Temple's inequality for a sum of exponentials

(a) A particle in three dimensions has H = −∇² + V with V = −12e^(−r) − 4e^(−3r) (ħ²/2m = 1). E₀ is its lowest energy. Enclose E₀ from the mean and variance of H in simple states, with a proved bound on the next level.
(b) As in (a), with V = −20e^(−r) − 4e^(−3r).

Bounds are rounded outwards (lower ones down, upper ones up), ρ is rounded down, and energy variances are rounded up. Gaps and percentages come from the rounded numbers as printed.

(a) The ground state has no node, so work among s states. On u = rψ, with u(0) = 0, H acts as −u″ + Vu. Put z = 1 − e^(−r) ∈ (0, 1), so that z′ = 1 − z and V = −16 + 24z − 12z² + 4z³.

Let E₁ be the bottom of the rest of the spectrum in this sector. The Hulthén potential V₀ = −7/z has levels eₙ = −(7 + (n + 1)²)²/(2n + 2)² while (n + 1)² < 7, and a continuum from −7. Since
  z(V − V₀ − 25/4) = 7 − 89z/4 + 24z² − 12z³ + 4z⁴ = (z − 3/4)²[4(z − 3/4)² + 19/2] + (z − 5/8)² ≥ 0
min–max gives E₁ ≥ −121/16 + 25/4 = −21/16.

If E₁ ≥ ρ, then (H − E₀)(H − ρ) ≥ 0, so a state of mean energy η < ρ and variance σ² gives Temple's bounds η − σ²/(ρ − η) ≤ E₀ ≤ η. Take ρ = −21/16.

For u = φ = z e^(−r/2), (H + 73/4)u = (2/z + 24z − 12z² + 4z³)φ. Averaging over the normalized φ², ⟨zⁿ⁺¹⟩/⟨zⁿ⟩ = (n + 3)/(n + 4), so ⟨1/z²⟩ = 3, ⟨1/z⟩ = 3/2, ⟨z⟩ = 3/4, ⟨z²⟩ = 3/5, ⟨z³⟩ = 1/2, ⟨z⁴⟩ = 3/7, ⟨z⁵⟩ = 3/8 and ⟨z⁶⟩ = 1/3. Then
  (u, (H + 73/4)u) = ⟨2/z + 24z − 12z² + 4z³⟩ = 3 + 18 − 36/5 + 2 = 79/5
  ‖(H + 73/4)u‖² = ⟨4/z² + 96 − 48z + 592z² − 576z³ + 336z⁴ − 96z⁵ + 16z⁶⟩ = 12 + 96 − 36 + 1776/5 − 288 + 144 − 36 + 16/3 = 3788/15
so η = −73/4 + 79/5 = −49/20 and σ² = 3788/15 − (79/5)² = 217/75. Thus E₀ ≥ −49/20 − (217/75)/(−21/16 + 49/20) = −779/156 > −4.994.

For u = (1 + 2z)φ with φ = z e^(−3r/2), (H + 3)u = (19/4 − 53z/2 + 36z² − 20z³ + 8z⁴)φ. Averaging over the normalized φ², ⟨zⁿ⁺¹⟩/⟨zⁿ⟩ = (n + 3)/(n + 6), so ⟨z⟩ = 1/2, ⟨z²⟩ = 2/7, ⟨z³⟩ = 5/28, ⟨z⁴⟩ = 5/42, ⟨z⁵⟩ = 1/12, ⟨z⁶⟩ = 2/33, ⟨z⁷⟩ = 1/22 and ⟨z⁸⟩ = 5/143. Then
  ‖u‖² = ⟨1 + 4z + 4z²⟩ = 1 + 2 + 8/7 = 29/7
  (u, (H + 3)u) = ⟨19/4 − 17z − 17z² + 52z³ − 32z⁴ + 16z⁵⟩ = 19/4 − 17/2 − 34/7 + 65/7 − 80/21 + 4/3 = −151/84
  ‖(H + 3)u‖² = ⟨361/16 − 1007z/4 + 4177z²/4 − 2098z³ + 2432z⁴ − 1864z⁵ + 976z⁶ − 320z⁷ + 64z⁸⟩ = 361/16 − 1007/8 + 4177/14 − 5245/14 + 6080/21 − 466/3 + 1952/33 − 160/11 + 320/143 = 69001/48048
so η = −3 + (−151/84)/(29/7) = −1195/348 and σ² = (69001/48048)/(29/7) − (151/348)² < 0.159. Thus E₀ ≥ −1195/348 − 0.159/(−21/16 + 1195/348) > −3.509.

So −3.509 ≤ E₀ ≤ −3.433, a gap of 2.2% of the binding energy. Numerically (uncertified) E₀ ≈ −3.4476. On the same scale the lower bounds −4.994 and −3.509 miss it by 45% and 1.8%, and the upper bounds −2.450 and −3.433 by 29% and 0.42%. Weinstein's η − σ, which is first order in σ, gives only E₀ ≥ −3.833 for the last state.

(b) Put z = 1 − e^(−r) ∈ (0, 1), so that z′ = 1 − z and V = −24 + 32z − 12z² + 4z³.

The Hulthén potential V₀ = −9/z has levels eₙ = −(9 + (n + 1)²)²/(2n + 2)² while (n + 1)² < 9, and a continuum from −9. Since
  z(V − V₀ − 20/3) = 9 − 92z/3 + 32z² − 12z³ + 4z⁴ = (z − 2/3)²[4(z − 5/6)² + 67/9] + (100/9)(z − 19/30)² ≥ 0
min–max gives E₁ ≥ −169/16 + 20/3 = −187/48.

Take ρ = −4.

For u = φ = z e^(−r), (H + 28)u = (3/z + 32z − 12z² + 4z³)φ. Averaging over the normalized φ², ⟨zⁿ⁺¹⟩/⟨zⁿ⟩ = (n + 3)/(n + 5), so ⟨1/z²⟩ = 6, ⟨1/z⟩ = 2, ⟨z⟩ = 3/5, ⟨z²⟩ = 2/5, ⟨z³⟩ = 2/7, ⟨z⁴⟩ = 3/14, ⟨z⁵⟩ = 1/6 and ⟨z⁶⟩ = 2/15. Then
  (u, (H + 28)u) = ⟨3/z + 32z − 12z² + 4z³⟩ = 6 + 96/5 − 24/5 + 8/7 = 754/35
  ‖(H + 28)u‖² = ⟨9/z² + 192 − 72z + 1048z² − 768z³ + 400z⁴ − 96z⁵ + 16z⁶⟩ = 54 + 192 − 216/5 + 2096/5 − 1536/7 + 600/7 − 16 + 32/15 = 49814/105
so η = −28 + 754/35 = −226/35 and σ² = 49814/105 − (754/35)² < 10.4. Thus E₀ ≥ −226/35 − 10.4/(−4 + 226/35) = −16088/1505 > −10.690.

For u = (1 + 5z/2)φ with φ = z e^(−2r), (H + 7)u = (9 − 101z/2 + 68z² − 26z³ + 10z⁴)φ. Averaging over the normalized φ², ⟨zⁿ⁺¹⟩/⟨zⁿ⟩ = (n + 3)/(n + 7), so ⟨z⟩ = 3/7, ⟨z²⟩ = 3/14, ⟨z³⟩ = 5/42, ⟨z⁴⟩ = 1/14, ⟨z⁵⟩ = 1/22, ⟨z⁶⟩ = 1/33, ⟨z⁷⟩ = 3/143 and ⟨z⁸⟩ = 15/1001. Then
  ‖u‖² = ⟨1 + 5z + 25z²/4⟩ = 1 + 15/7 + 75/56 = 251/56
  (u, (H + 7)u) = ⟨9 − 28z − 233z²/4 + 144z³ − 55z⁴ + 25z⁵⟩ = 9 − 12 − 699/56 + 120/7 − 55/14 + 25/22 = −697/616
  ‖(H + 7)u‖² = ⟨81 − 909z + 15097z²/4 − 7336z³ + 7430z⁴ − 4546z⁵ + 2036z⁶ − 520z⁷ + 100z⁸⟩ = 81 − 2727/7 + 45291/56 − 2620/3 + 3715/7 − 2273/11 + 2036/33 − 120/11 + 1500/1001 = 25845/8008
so η = −7 + (−697/616)/(251/56) = −20024/2761 and σ² = (25845/8008)/(251/56) − (697/2761)² < 0.657. Thus E₀ ≥ −20024/2761 − 0.657/(−4 + 20024/2761) > −7.455.

So −7.455 ≤ E₀ ≤ −7.252, a gap of 2.8% of the binding energy. Numerically (uncertified) E₀ ≈ −7.2913. On the same scale the lower bounds −10.690 and −7.455 miss it by 47% and 2.2%, and the upper bounds −6.457 and −7.252 by 11% and 0.54%. Weinstein's η − σ, which is first order in σ, gives only E₀ ≥ −8.064 for the last state.